An infinite doubly bridged ribbon of MgI₂, with a cell of 7.4 bohr and model ions

The chain runs along x with period a = 7.4 bohr, and each cell holds Mg at (0, 0, 0) and I at ±(1/2, 3.6, 0), given as (x/a, y, z) with y and z in bohr. The atoms are clamped model ions, with Z = 2, r_c = 1.3 for Mg, and Z = 7, r_c = 1 for I. They repel as point charges, and attract an electron by −Z[erf(2r/r_c + 2) + erf(2r/r_c − 2)]/2r. Electrons, N = 16 per cell, move in all of three-dimensional space with kinetic energy p²/2 and repulsion 1/r (atomic units). Bound the ground-state energy per cell, e, in the limit of long periodic supercells.

Bounds are rounded outwards (lower ones down, upper ones up). Gaps and percentages come from the printed numbers.

From below. Replace the repulsion by erf(r/s)/r with s = 1.7, which is smaller and has a positive Fourier transform. Its energy then lies above its tangent at any reference charge (Onsager). Neutralize each ion by Gaussian clouds ∝ exp(−r²/w²), with the charges Mg 2 (w = 3.1); I 7 (w = 1.9). The electrons become independent, and a cloud of charge q adds q erf(r/√(w² + s²))/r to its ion's potential, which makes it short-ranged:

r | 0.5 | 1 | 2 | 3 | 5
Mg | 0.47 | 0.11 | −0.36 | −0.15 | −0.018
I | 2.0 | −0.55 | −0.93 | −0.22 | −0.0078

The constants per cell are −N/(s√π) = −5.310 for the electrons' self-energy, −17.869 for the clouds', and 0.784 from the leftover repulsions Σqq′ erfc(d/√(w² + w′² + s²))/d between sites at distance d. They come from these pairs, at unrounded d:

pair | d | number per cell | energy
Mg–I | 5.162 | 4 | 0.748
I–I | 7.200 | 1 | 0.009
Mg–Mg | 7.400 | 1 | 0.014
I–I | 7.400 | 2 | 0.013
others | – | – | 0.0002

Neumann walls can only lower the levels, so cut space at a centred tube of cross-section 18 × 11. Outside it the potential exceeds −0.017, so nothing there lies below the Fermi level, −0.210. Each screened ion's potential is negative from the walls on, so adding its mirror images lowers the potential inside and makes it periodic. Those bands are certified with 2943 cosine and plane waves, where a Schur complement for the others costs 0.013, and on 19 k-points, where concavity in k costs 0.0040. With both allowances they sum to at least −5.249, and the occupied ones, with all but the farthest waves' part of that complement, are:

band | parity | near k = 0 | sampled range | electrons | energy
1 | even in y, even in z | −0.593 | −0.593 to −0.580 | 2 | −1.174
2 | odd in y, even in z | −0.580 | −0.580 to −0.568 | 2 | −1.148
3 | even in y, even in z | −0.286 | −0.306 to −0.280 | 2 | −0.578
4 | odd in y, even in z | −0.227 | −0.284 to −0.227 | 2 | −0.505
5 | even in y, even in z | −0.224 | −0.271 to −0.224 | 2 | −0.510
6 | even in y, odd in z | −0.237 | −0.237 to −0.221 | 2 | −0.458
7 | odd in y, even in z | −0.211 | −0.224 to −0.211 | 2 | −0.437
8 | odd in y, odd in z | −0.223 | −0.223 to −0.210 | 2 | −0.434
The energies total −5.244. Concavity, the farthest waves and rounding take off another 0.005.

From above. Take Bloch orbitals that vanish on the walls (2551 waves, periodic parts frozen around each of 7 k-points). Confining the electric field to the tube can only raise its energy (Thomson), which bounds the electrostatics by an Ewald sum over mirror images, whose cores only repel. The freezing damps exchange at separation r by no more than a factor 1 − (r/28)², and what lies beyond is negative and dropped.

trial state | kinetic | ions and Hartree ≤ | exchange ≤ | e ≤ | time
unpolarized | 6.894 | −25.849 | −4.538 | −23.49 | 4 s

The lower bound depends on the clouds as follows, each with its own s. The sums list the three constants in the order above, and gaps are relative to the trial state's exchange energy.

clouds | s | constants + bands | e ≥ | gap to −23.49, over 4.538 | time
points (w = 0) | 2.6 | −3.472 − 22.134 + 0.055 − 5.103 | −30.66 | 158% | 2 s
Mg 2 (w = 3.1); I 7 (w = 1.9) | 1.7 | −5.310 − 17.869 + 0.784 − 5.249 | −27.65 | 92% | 2 s

At fixed clouds, s trades two losses, measured here in the best trial state: the dropped repulsion erfc(r/s)/r, mirror images included, and the energy of the density's fluctuations about its mean.

s | dropped repulsion | fluctuations | constants + bands | e ≥
0.77 | 0.420 | 7.55 | −11.723 − 20.288 + 0.551 − 1.067 | −32.53
1.2 | 1.01 | 3.74 | −7.523 − 19.285 + 0.634 − 2.320 | −28.50
1.7 | 1.99 | 1.99 | −5.310 − 17.869 + 0.784 − 5.249 | −27.65
2.1 | 2.94 | 1.31 | −4.299 − 16.677 + 0.956 − 8.105 | −28.13
2.5 | 3.98 | 0.908 | −3.611 − 15.512 + 1.181 − 11.121 | −29.07

The walls can also be moved in. The spreads are the electrons' uncertified rms y and z.

tube | potential outside ≥ | e ≥ (Neumann) | spread | e ≤ (Dirichlet) | spread
14 × 7 | −0.31 | −28.46 | some at the floor | −22.91 | 3.62, 1.27
16 × 9 | −0.072 | −27.71 | 3.71, 1.41 | −23.40 | 3.67, 1.38
18 × 11 | −0.017 | −27.65 | 3.69, 1.39 | −23.49 | 3.70, 1.43

So −27.65 ≤ e ≤ −23.49, a gap of 0.260 per electron. Per cell it is 92% of the trial exchange energy and 18% of the upper bound's size. Narrowing the tube to 14 × 7 costs 0.81 below and 0.58 above, and there the proved floor outside, which is not sharp, limits the Fermi level. At s = 1.7 the two losses make up 47.8% and 47.8% of the gap, and the band sum's allowances 0.4%, which leaves 4.0% for the rest.